Euler–Rayleigh sums for a finite-range well in two dimensions

(a) A particle in two dimensions has H = p² − λv, with ħ = 1, v = 3 − r for r < 1 and v = 0 beyond. Enclose the coupling λ₁ above which it has a negative level with angular momentum ℓ = 3. Also bound the next such coupling λ₂ with the same symmetry.
(b) As in (a), with v = 3 − r³ in place of 3 − r.
(c) As in (a), with v = 3 − r⁴ in place of 3 − r.

Bounds are rounded outwards (lower ones down, upper ones up). Gaps and percentages come from the rounded numbers as printed.

(a) Writing ψ = r³e^(3iθ)f(r) makes f a radial function in 8 dimensions, with ∇²f = f″ + 7f′/r and weight r⁷. At zero energy f ∝ 1/r⁶ outside, so f′(1) = −6f(1). The regular solution of −∇²f = λvf is Σ(−λ)ᵏfₖ, with f₀ = 1, and each rⁿ in vfₖ puts rⁿ⁺²/((n + 2)(n + 8)) into fₖ₊₁. With cₖ = fₖ(1) + fₖ′(1)/6, Σ(−λ)ᵏcₖ is entire of order ½ and equals Π(1 − λ/λⱼ). Newton's identities give sₖ = Σλⱼ⁻ᵏ, and sₖ^(−1/k) < λ₁ < sₖ₋₁/sₖ.

Order 1:
  f₁ = 3r²/16 − r³/27
  c₁ = 1/4 − 1/18 = 7/36
  s₁ = c₁ = 7/36
so λ₁ ≥ 5.14.

Order 2:
  f₂ = 9r⁴/640 − 43r⁵/7920 + r⁶/1944
  c₂ = 3/128 − 43/4320 + 1/972 = 2257/155520
  s₂ = c₁s₁ − 2c₂ = 49/1296 − 2257/77760 = 683/77760
so λ₁ ≥ 10.6 and λ₁ ≤ 22.2.

Order 3:
  f₃ = 3r⁶/5120 − 641r⁷/1921920 + 71r⁸/1140480 − r⁹/262440
  c₃ = 3/2560 − 641/887040 + 497/3421440 − 1/104976 = 756559/1293304320
  s₃ = c₁s₂ − c₂s₁ + 3c₃ = 4781/2799360 − 15799/5598720 + 756559/431101440 = 27631/43110144
so λ₁ ≥ 11.59 and λ₁ ≤ 13.71.

So 11.59 ≤ λ₁ ≤ 13.71, a gap of 18% of λ₁ itself. Numerically (uncertified) λ₁ ≈ 11.884. On the same scale the lower bounds 5.14, 10.60 and 11.59 miss it by 57%, 11% and 2.5%, and the upper bounds 22.20 and 13.71 by 87% and 15%.

Removing the first term from s₂, which works best, gives λ₂ ≥ (683/77760 − 1/13.71²)^(−1/2) ≥ 16.9, against about 30.0 (uncertified).

(b) Order 1:
  f₁ = 3r²/16 − r⁵/55
  c₁ = 1/4 − 1/30 = 13/60
  s₁ = c₁ = 13/60
so λ₁ ≥ 4.61.

Order 2:
  f₂ = 9r⁴/640 − 213r⁷/80080 + r¹⁰/8800
  c₂ = 3/128 − 71/12320 + 1/3300 = 13289/739200
  s₂ = c₁s₁ − 2c₂ = 169/3600 − 13289/369600 = 2437/221760
so λ₁ ≥ 9.5 and λ₁ ≤ 19.8.

Order 3:
  f₃ = 3r⁶/5120 − 523r⁹/3203200 + 89r¹²/6406400 − r¹⁵/2772000
  c₃ = 3/2560 − 523/1281280 + 267/6406400 − 1/792000 = 463627/576576000
  s₃ = c₁s₂ − c₂s₁ + 3c₃ = 31681/13305600 − 172757/44352000 + 463627/192192000 = 4439/4942080
so λ₁ ≥ 10.36 and λ₁ ≤ 12.24.

So 10.36 ≤ λ₁ ≤ 12.24, a gap of 18% of λ₁ itself. Numerically (uncertified) λ₁ ≈ 10.618. On the same scale the lower bounds 4.61, 9.50 and 10.36 miss it by 57%, 11% and 2.4%, and the upper bounds 19.80 and 12.24 by 86% and 15%.

Removing the first term from s₂, which works best, gives λ₂ ≥ (2437/221760 − 1/12.24²)^(−1/2) ≥ 15.2, against about 26.8 (uncertified).

(c) Order 1:
  f₁ = 3r²/16 − r⁶/72
  c₁ = 1/4 − 1/36 = 2/9
  s₁ = c₁ = 2/9
so λ₁ ≥ 4.5.

Order 2:
  f₂ = 9r⁴/640 − 11r⁸/5376 + r¹²/15552
  c₂ = 3/128 − 11/2304 + 1/5184 = 391/20736
  s₂ = c₁s₁ − 2c₂ = 4/81 − 391/10368 = 121/10368
so λ₁ ≥ 9.2 and λ₁ ≤ 19.1.

Order 3:
  f₃ = 3r⁶/5120 − 181r¹⁰/1433600 + 65r¹⁴/8128512 − r¹⁸/6718464
  c₃ = 3/2560 − 181/537600 + 325/12192768 − 1/1679616 = 886027/1028764800
  s₃ = c₁s₂ − c₂s₁ + 3c₃ = 121/46656 − 391/93312 + 886027/342921600 = 84613/85730400
so λ₁ ≥ 10.04 and λ₁ ≤ 11.83.

So 10.04 ≤ λ₁ ≤ 11.83, a gap of 17% of λ₁ itself. Numerically (uncertified) λ₁ ≈ 10.283. On the same scale the lower bounds 4.50, 9.20 and 10.04 miss it by 56%, 11% and 2.4%, and the upper bounds 19.10 and 11.83 by 86% and 15%.

Removing the first term from s₂, which works best, gives λ₂ ≥ (121/10368 − 1/11.83²)^(−1/2) ≥ 14.8, against about 26.2 (uncertified).